Matching powers in a factorization for a five-term power-law potential in four dimensions

(a) A particle in four dimensions has H = −∇² + V with V = r⁴ + r³ + 13r²/4 − 7r/2 − 3/r (ħ²/2m = 1). E₀ is its lowest energy. Choose the factorization so as to cancel as much of V as possible. Does it give E₀ exactly?
(b) As in (a), with V = 9r⁴/4 + 3r³/2 + 19r²/4 − 6r − 3/r.
(c) As in (a), with V = 9r⁴ + 3r³ + 37r²/4 − 27r/2 − 3/r.

Bounds are rounded outwards (lower ones down, upper ones up). Gaps and percentages come from the rounded numbers as printed.

(a) The ground state has no node, so work among radial states. Here ∇²ψ = ψ″ + 3ψ′/r, with weight r³.

For real W(r), integrating ‖ψ′ + Wψ‖² by parts gives H = A†A + U, with A = d/dr + W and U = V + div W − W², where div W = W′ + 3W/r (it is enough to treat ψ that vanish near r = 0). As A†A ≥ 0, E₀ ≥ inf U, and a number lies under U if the difference can be written with no negative term. Take W = ar² + br + k, and cancel the coefficients in U of
  r⁴: 1 − a² = 0, take a = 1
  r³: 1 − 2ab = 1 − 2b = 0, so b = 1/2
  r²: −2ak − b² + 13/4 = 3 − 2k = 0, so k = 3/2

With W = r² + r/2 + 3/2,
  div W = 5r + 2 + 9/(2r) and W² = r⁴ + r³ + 13r²/4 + 3r/2 + 9/4
  U = 3/(2r) − 1/4
  r(U + 1/4) = 3/2 ≥ 0
so E₀ ≥ −1/4 = −0.25, though not with equality, as U isn't constant.

It pays to cancel less. For W = 29r/12 + 1/(4r),
  div W = 29/3 + 1/(2r²) and W² = 841r²/144 + 29/24 + 1/(16r²)
  U = r⁴ + r³ − 373r²/144 − 7r/2 + 203/24 − 3/r + 7/(16r²)
  r²(U − 5/3) = r⁶ + r⁵ − 373r⁴/144 − 7r³/2 + 163r²/24 − 3r + 7/16 = (r − 1/3)²[(r − 1)²(r² + 11r/3 + 461/176) + (841/396)(r − 65/87)²] + 31r/486 + 43/2916 ≥ 0
so E₀ ≥ 5/3 > 1.66.

Upper bound. The mean energy of any trial state is at least E₀. The state ψ = e^(−a²r²/2) has ⟨rⁿ⁺²⟩/⟨rⁿ⟩ = (n + 4)/(2a²) and ⟨r⟩ = 3√π/(4a), and kinetic energy 2a². So ⟨H⟩ = 2a² + 6/a⁴ + 15√π/(8a³) + 13/(2a²) − 21√π/(8a) − 3√π·a/2, which has a minimum near a = 1.69, and a = 5/3 gives E₀ ≤ 50/9 + 486/625 + 81√π/200 + 117/50 − 63√π/40 − 5√π/2 < 2.17.

So 1.66 ≤ E₀ ≤ 2.17, a gap of 8.9% of the kinetic energy (5.73). Numerically (uncertified) E₀ ≈ 2.135. On the same scale the lower bounds −0.25 and 1.66 miss it by 42% and 8.3%, and the upper by 0.61%.

(b) Take W = ar² + br + k, and cancel the coefficients in U of
  r⁴: 9/4 − a² = 0, take a = 3/2
  r³: 3/2 − 2ab = 3/2 − 3b = 0, so b = 1/2
  r²: −2ak − b² + 19/4 = 9/2 − 3k = 0, so k = 3/2

With W = 3r²/2 + r/2 + 3/2,
  div W = 15r/2 + 2 + 9/(2r) and W² = 9r⁴/4 + 3r³/2 + 19r²/4 + 3r/2 + 9/4
  U = 3/(2r) − 1/4
  r(U + 1/4) = 3/2 ≥ 0
so E₀ ≥ −1/4 = −0.25, though not with equality, as U isn't constant.

It pays to cancel less. For W = 23r/8 + 3/(16r),
  div W = 23/2 + 3/(8r²) and W² = 529r²/64 + 69/64 + 9/(256r²)
  U = 9r⁴/4 + 3r³/2 − 225r²/64 − 6r + 667/64 − 3/r + 87/(256r²)
  r²(U − 7/4) = 9r⁶/4 + 3r⁵/2 − 225r⁴/64 − 6r³ + 555r²/64 − 3r + 87/256 = (r − 1/4)²[(r − 5/6)²(9r²/4 + 51r/8 + 1013/1152) + (6727/1152)(r − 82/93)²] + 69r/2048 + 147/8192 ≥ 0
so E₀ ≥ 7/4 = 1.75.

Upper bound. The state ψ = e^(−a²r²/2) has ⟨rⁿ⁺²⟩/⟨rⁿ⟩ = (n + 4)/(2a²) and ⟨r⟩ = 3√π/(4a), and kinetic energy 2a². So ⟨H⟩ = 2a² + 27/(2a⁴) + 45√π/(16a³) + 19/(2a²) − 9√π/(2a) − 3√π·a/2, which has a minimum near a = 1.83, and a = 9/5 gives E₀ ≤ 162/25 + 625/486 + 625√π/1296 + 475/162 − 5√π/2 − 27√π/10 < 2.337.

So 1.750 ≤ E₀ ≤ 2.337, a gap of 8.7% of the kinetic energy (6.73). Numerically (uncertified) E₀ ≈ 2.3028. On the same scale the lower bounds −0.250 and 1.750 miss it by 38% and 8.2%, and the upper by 0.51%.

(c) Take W = ar² + br + k, and cancel the coefficients in U of
  r⁴: 9 − a² = 0, take a = 3
  r³: 3 − 2ab = 3 − 6b = 0, so b = 1/2
  r²: −2ak − b² + 37/4 = 9 − 6k = 0, so k = 3/2

With W = 3r² + r/2 + 3/2,
  div W = 15r + 2 + 9/(2r) and W² = 9r⁴ + 3r³ + 37r²/4 + 3r/2 + 9/4
  U = 3/(2r) − 1/4
  r(U + 1/4) = 3/2 ≥ 0
so E₀ ≥ −1/4 = −0.25, though not with equality, as U isn't constant.

It pays to cancel less. For W = 3r² + 3/2,
  div W = 15r + 9/(2r) and W² = 9r⁴ + 9r² + 9/4
  U = 3r³ + r²/4 + 3r/2 − 9/4 + 3/(2r)
  r(U − 7/4) = 3r⁴ + r³/4 + 3r²/2 − 4r + 3/2 = r(r − 1/2)²(3r + 13/4) + 4(r − 77/128)² + 215/4096 ≥ 0
so E₀ ≥ 7/4 = 1.75.

Upper bound. The state ψ = e^(−a²r²/2) has ⟨rⁿ⁺²⟩/⟨rⁿ⟩ = (n + 4)/(2a²) and ⟨r⟩ = 3√π/(4a), and kinetic energy 2a². So ⟨H⟩ = 2a² + 54/a⁴ + 45√π/(8a³) + 37/(2a²) − 81√π/(8a) − 3√π·a/2, which has a minimum near a = 2.15, and a = 13/6 gives E₀ ≤ 169/18 + 69984/28561 + 1215√π/2197 + 666/169 − 243√π/52 − 13√π/4 < 2.72.

So 1.75 ≤ E₀ ≤ 2.72, a gap of 11% of the kinetic energy (9.21). Numerically (uncertified) E₀ ≈ 2.673. On the same scale the lower bounds −0.25 and 1.75 miss it by 32% and 10%, and the upper by 0.51%.